Width of the second band of the optical superlattice 1.5 cos 2x + 2 cos 4x − 2 cos 10x

An atom on the infinite line has H = −d²/dx² + V with V = 1.5 cos 2x + 2 cos 4x − 2 cos 10x, of period π, in recoil units. Bound the width of band 2, counting the lowest as 1.

Bounds are rounded outwards (lower ones down, upper ones up). Percentages, and bounds on the width for this V, come from the printed numbers.

V is even, so by Floquet theory gap n lies between the levels aₙ and bₙ that grow out of cos nx and sin nx. Band 2 runs from max(a₁, b₁) to min(a₂, b₂), and bounding all four as below shows that these are a₁ and b₂. Subdividing the period proves V ≥ v = −3.29, against −5.5 from the amplitudes alone.

a₁ is the lowest level among cos x, cos 3x, cos 5x, …, where
V cos x = 0.75 cos x + 1.75 cos 3x + cos 5x − cos 9x − cos 11x
V cos 3x = 1.75 cos x + 0.75 cos 5x − cos 13x
V cos 5x = cos x + 0.75 cos 3x − cos 5x + 0.75 cos 7x + cos 9x − cos 15x
Twice the mean of f(H − E)g, for f and g up to cos 5x, is the matrix

  [1.75 − E, 1.75, 1]
  [1.75, 9 − E, 0.75]
  [1, 0.75, 24 − E]

At E = 1.321 its pivots in Gaussian elimination (exact in sign) are 0.429, 0.540 and −0.166. As one is negative, min–max gives a₁ < 1.321. On the omitted waves H − E ≥ q² + v − E, where q ≥ 7 is the wave number. So the Schur complement is at least the matrix minus Σ uuᵀ/(q² + v − E), with u each wave's column of couplings. For the lower bound take E = 1.298:

omitted | u | denominator
cos 7x | (0, 0, 0.75) | 49 − 3.29 − 1.298 = 44.412
cos 9x | (−1, 0, 1) | 81 − 3.29 − 1.298 = 76.412
cos 11x | (−1, 0, 0) | 121 − 3.29 − 1.298 = 116.412
cos 13x | (0, −1, 0) | 169 − 3.29 − 1.298 = 164.412
cos 15x | (0, 0, −1) | 225 − 3.29 − 1.298 = 220.412

The entries that change are
(1, 1): 0.452 − 1/76.412 − 1/116.412 ≈ 0.4303229
(1, 3): 1 + 1/76.412 ≈ 1.0130869
(2, 2): 7.702 − 1/164.412 ≈ 7.6959177
(3, 3): 22.702 − 0.5625/44.412 − 1/76.412 − 1/220.412 ≈ 22.6717106

The pivots become 0.430, 0.579 and 0.678. As none is negative, a₁ ≥ 1.298.

b₂ is the lowest level among sin 2x, sin 4x, sin 6x, …, where
V sin 2x = −sin 2x + 0.75 sin 4x + sin 6x + sin 8x − sin 12x
V sin 4x = 0.75 sin 2x + 1.75 sin 6x + sin 8x − sin 14x
V sin 6x = sin 2x + 1.75 sin 4x + 0.75 sin 8x + sin 10x − sin 16x
Up to sin 6x the matrix is

  [3 − E, 0.75, 1]
  [0.75, 16 − E, 1.75]
  [1, 1.75, 36 − E]

At E = 2.933 its pivots are 0.0670, 4.67 and −0.951. As one is negative, b₂ < 2.933. For the lower bound take E = 2.91:

omitted | u | denominator
sin 8x | (1, 1, 0.75) | 64 − 3.29 − 2.91 = 57.8
sin 10x | (0, 0, 1) | 100 − 3.29 − 2.91 = 93.8
sin 12x | (−1, 0, 0) | 144 − 3.29 − 2.91 = 137.8
sin 14x | (0, −1, 0) | 196 − 3.29 − 2.91 = 189.8
sin 16x | (0, 0, −1) | 256 − 3.29 − 2.91 = 249.8

The entries that change are
(1, 1): 0.09 − 1/57.8 − 1/137.8 ≈ 0.065442
(1, 2): 0.75 − 1/57.8 ≈ 0.732699
(1, 3): 1 − 0.75/57.8 ≈ 0.987024
(2, 2): 13.09 − 1/57.8 − 1/189.8 ≈ 13.067430
(2, 3): 1.75 − 0.75/57.8 ≈ 1.737024
(3, 3): 33.09 − 0.5625/57.8 − 1/93.8 − 1/249.8 ≈ 33.065604

The pivots become 0.0654, 4.86 and 0.344. As none is negative, b₂ ≥ 2.91.

So 1.589 ≤ b₂ − a₁ ≤ 1.635. With other numbers of waves in each sector:

waves | a₁ | b₂ | uncertainty/width | time
1 | [1.02, 1.76] | [2.88, 3.01] | 54% | 2 ms
2 | [1.296, 1.350] | [2.906, 2.957] | 6.5% | 2 ms
3 | [1.298, 1.321] | [2.910, 2.933] | 2.9% | 2 ms
4 | [1.298, 1.321] | [2.9108, 2.9184] | 1.9% | 2 ms
5 | [1.2996, 1.3080] | [2.9108, 2.9183] | 0.99% | 2 ms
6 | [1.29981, 1.30017] | [2.910994, 2.911019] | 0.024% | 2 ms
7 | [1.2998220, 1.2998312] | [2.9109952, 2.9110007] | 0.00091% | 2 ms

The width therefore lies in [1.6111640, 1.6111787], about 54% of the free value 4 − 1.

A band's Wannier function is centred on x = 0 if its two edges have the same parity, and on π/2 otherwise (Kohn, Zak). Certified with up to 24 waves, and rounded outwards:

band | bottom | top | centre
1 | a₀ ≥ −0.34 | b₁ ≤ 0.19 | π/2
2 | a₁ ≥ 1.29 | b₂ ≤ 2.92 | π/2
3 | a₂ ≥ 5.06 | b₃ ≤ 8.88 | π/2
4 | a₃ ≥ 9.33 | b₄ ≤ 15.86 | π/2

Changing one amplitude:

amplitude of cos 10x | width of band 2
2 | [1.60, 1.61]
0 | [1.60, 1.61]
−1 | [1.61, 1.62]
−2 | [1.61, 1.62]
−4 | [1.60, 1.61]
−6 | [1.60, 1.61]